Temple and Schur bounds for Ni₃Cr as a three-armed star

Site 1 is Cr³⁺ (s = 3/2); sites 2, 3, 4 are Ni²⁺ (s = 1). H = Σ J Sᵢ·Sⱼ over 3 bonds (model values, cm⁻¹):
J = 12 on 1–2, 1–3
J = 8 on 1–4
Bound E(S), the lowest energy of total spin S, and find the ground state's spin.

Bounds are rounded outwards (lower ones down, upper ones up), and the terms of Schur's sum are rounded up. Errors and differences come from the printed numbers.

With S(…) summing spins, H is H₀ = 12 S₁·S(2,3,4) plus V = −4 S₁·S₄. If S(2,4) and S(2,3,4) have spins a and b, H₀ has Kambe's levels ε = −6 b(b+1) + 6 S(S+1) − 22.5. Also −4 S₁·S₄ ≥ −4×(3/2)×1 = −6.

By Weyl, a sector's nth level is at least its nth ε − 6; ρ is this bound for n = 2. Its first Kambe state has ⟨H⟩ = η ≥ E, where each bond of V adds J × projection factors × the dot product of the groups it joins. V's squared elements w to other states follow from 6j symbols, and only nonzero ones are listed. Temple gives E ≥ η − Σw/(ρ − η) if η < ρ. The Schur complement gives E ≥ L if L < ρ and Σ w/(ε − 6 − L) ≤ η − L.

S = 3/2, 7 multiplets: (a, b) = (2, 3) at ε = −72, (1, 2) at −36, (2, 2) at −36, (0, 1) at −12, …
  η = −72 − 4×(1/3)×(−6) = −64, and ρ = −42.
  To (1, 2) at −36: w = 4²×21/40 = 8.4
  To (2, 2) at −36: w = 4²×7/40 = 2.8
  Temple: E ≥ −64 − 11.2/22 ≥ −64.510.
  Schur: L = −64.498 works, as 8.4/22.498 + 2.8/22.498 ≤ 0.3734 + 0.1245 = 0.4979 ≤ 0.498.

S = 1/2, 5 multiplets: (a, b) = (1, 2) at ε = −54, (2, 2) at −54, (0, 1) at −30, (1, 1) at −30, …
  η = −54 − 4×(1/4)×(−9/2) = −49.5. The lowest ε is degenerate, so Weyl's E ≥ −60 stands.

Diagonalization certifies −64.37579 ≤ E(3/2) ≤ −64.37578. Errors from that upper end, relative to η − E ≈ −64 + 64.37578 = 0.37578, with Schur and Ritz keeping the lowest Kambe states exactly:
  Weyl: ≥ −78 (3626%)
  Temple: ≥ −64.510 (36%)
  1 state: ≥ −64.498 (33%), ≤ −64 (100%)
  3 states: ≥ −64.37641 (0.17%), ≤ −64.3687 (1.9%)
  6 states: ≥ −64.37579 (<0.01%), ≤ −64.37578 (<0.01%)
With the true second level, about −34.99, in place of ρ, Temple's formula would give −64 − 11.2/29.01 ≈ −64.386, an error of 2.7%.

For other spins Weyl gives E(5/2) ≥ −48 from (2, 3), E(7/2) ≥ −6 from (2, 3), E(9/2) ≥ 48 from (2, 3). So S = 3/2 is lowest, by between −60 + 64.37578 = 4.37578 and −49.5 + 64.37579 = 14.87579 cm⁻¹.